The C4–C5 π bond order in the 2,2′-bipyridine radical anion from density matrices under an energy cap

The 2,2′-bipyridine radical anion, C₁₀H₈N₂⁻, has the SMILES c1ccc(-c2ccccn2)nc1 when neutral, whose order numbers its heavy atoms. It is held planar, with these (y, z) in Å and their images under (y, z) → (−y, −z): C1 (0.07, 3.51), C2 (−1.18, 2.85), C3 (−1.22, 1.47), C4 (0, 0.72), C9 (−1.21, −2.70), N10 (−1.22, −1.38). Hydrogens lie on the outer bisectors, with C–H = 1.09 Å. Ĥ is the Coulomb Hamiltonian of 9 of its 13 valence π electrons (74 electrons in all are frozen) in 8 orbitals: π₃² π₄² π₅² π₆² π₇¹ of Hartree–Fock (ROHF) in 6-31G, and the lowest 3 of the 5 virtual π combinations closest to the STO-3G space. Its rounded integrals define a finite-basis problem, not the continuum one. Energies are in mEh, with totals counted from E(ROHF) = −491.992 Eh. The spin-averaged Fock levels are π₃ −228 (19% each on C1 and C8), π₄ −221 (17% each on C2 and C7), π₅ −209 (16% each on C3 and C6), π₆ −134 (18% each on C1 and C8), π₇ 134 (18% each on C4 and C5), π₈ 381 (17% each on C2 and C7), π₉ 392 (16% each on C12 and C9) and π₁₀ 425 (17% each on C4 and C5). Percentages are uncertified weights of orbitals on atoms and, below, of vectors in excitations i → a of the ROHF determinant (only the largest are listed).

ψ is the lowest of 1176 ²Au states (in C₂h), and A is the C4–C5 π bond order, ½(u†v + v†u) summed over spin, for their atomic p_x orbitals u and v. Operators are projected on these states. Atomic orbitals are the valence STO-3G functions, projected on all valence π orbitals, inactive ones included, and Löwdin-orthogonalized. Enclose ⟨A⟩ in ψ by semidefinite programs over the 580 elements of the spin-averaged one- and two-electron density matrices, given the electron number N, the spin S and an upper bound U on the energy. Only the mean of S² is imposed, which is weaker than working in the state of largest S_z. Bounds are rounded outwards. Widths are taken from the printed bounds; other table entries, intermediate steps and diagnostics use unrounded values.

The one-electron matrix of A has the rounded eigenvalues −0.29, 0 (×6), 0.333, and the frozen electrons add 0.209. Filling the unrounded ones from either end with 5 up spins and 4 down spins gives A₋ = −0.38 ≤ A ≤ A₊ = 0.88. Shell by shell, ROHF gives 0.2086 (frozen electrons) + 2×0.1175 (π₃) − 2×0.0010 (π₄) + 2×0.0330 (π₅) − 2×0.0953 (π₆) + 0.1810 (π₇) ≈ 0.498. Every state has ⟨O†O⟩ ≥ 0 for O ~ aa (D), a†a† (Q) and a†a (G), and ⟨O†O + OO†⟩ ≥ 0 for aaa (T1) and a†aa (T2). For O ~ a†a that keep its spin and spatial symmetry, the eigenstate ψ also obeys 12 Brillouin equations ⟨[Ĥ, O]⟩ = 0 (B) and, being the lowest, stability, ⟨[O†, [Ĥ, O]]⟩ ≥ 0 (St). So ⟨A⟩ lies between the extremes of A over all density matrices that pass these tests and have ⟨Ĥ⟩ ≤ U; no gap is needed. With U = −53.36, from full CI, verified dual solutions give these intervals, whose widths are in units of 0.00232, the distance from ROHF's 0.49795 to the uncertified true 0.50027:
conditions | largest block | seconds | energy ≥ | ⟨A⟩ | width
D and occupations ≤ 2 | 20 | 0.43 | −2606 | [−0.38, 0.88] | 540
DQ | 20 | 0.50 | −502 | [−0.21, 0.87] | 470
DQG | 32 | 1.5 | −69 | [0.37, 0.62] | 110
DQG + B | 32 | 1.4 | −69 | [0.42, 0.56] | 60
DQG + T1 + T2 | 256 | 58 | −56.0 | [0.454, 0.551] | 42
DQG + T1 + T2 + B | 256 | 57 | −56.0 | [0.480, 0.522] | 18

B removes 44% of the DQG width. It cannot raise the energy bound, since the relaxed set is closed under orbital rotations. T1 and T2 take the distance from that bound to U from 15.64 to 2.64, for which a square-root law predicts a width of 0.25×√(2.64/15.64) ≈ 0.10; it is 0.097. Keeping occupations between 0 and 2, DQG + B gives [0.36, 0.58] without D, [0.33, 0.62] without Q and [−0.20, 0.86] without G.

On states of this N and S, with the squares O†O sorted by O's spin, the DQG certificates read, with rounded multipliers, A − 0.37 ⪰ 0.00447(U − Ĥ) + squares, whose mean in ψ includes 36% from singlet G, 26% from triplet G and 17% from singlet Q; and 0.62 − A ⪰ 0.00354(U − Ĥ) + squares, whose mean in ψ includes 41% from singlet G, 31% from triplet G and 14% from singlet Q. DQG's extreme one-electron density matrices (uncertified) differ most in:
element | of A | at the minimum | in ψ | at the maximum
π₆–π₁₀ | 0.129 | −0.180 | −0.025 | 0.150
π₃–π₇ | 0.146 | −0.088 | 0.036 | 0.198
π₅–π₇ | 0.077 | −0.059 | 0.010 | 0.093
π₇ | 0.181 | 0.945 | 1.017 | 1.082
The minimum has |⟨[Ĥ, O]⟩| = 110 for the rotation of π₆ into π₁₀, and a violated doublet T2 condition, led by a†(π₈) a(π₇) a(π₁₀). The maximum has |⟨[Ĥ, O]⟩| = 130 for the rotation of π₆ into π₁₀, and a violated doublet T2 condition, led by a†(π₇) a(π₉) a(π₅).

Looser caps give these intervals, beside the extremes over genuine states under the same cap:
cap U | all ²Au states (uncertified) | DQG | DQG + B | DQG + B + St
none | – | [−0.38, 0.88] | [−0.38, 0.88] | [−0.38, 0.88]
0 (ROHF) | [0.29, 0.70] | [0.21, 0.73] | [0.29, 0.66] | [0.29, 0.66]
−50.7 (CISD) | [0.452, 0.548] | [0.36, 0.63] | [0.41, 0.57] | [0.41, 0.57]
−53.36 (full CI) | [0.4981, 0.5025] | [0.37, 0.62] | [0.42, 0.56] | [0.42, 0.56]

Every interval contains the ROHF value, 0.49795, so the direction of the correlation shift is not decided.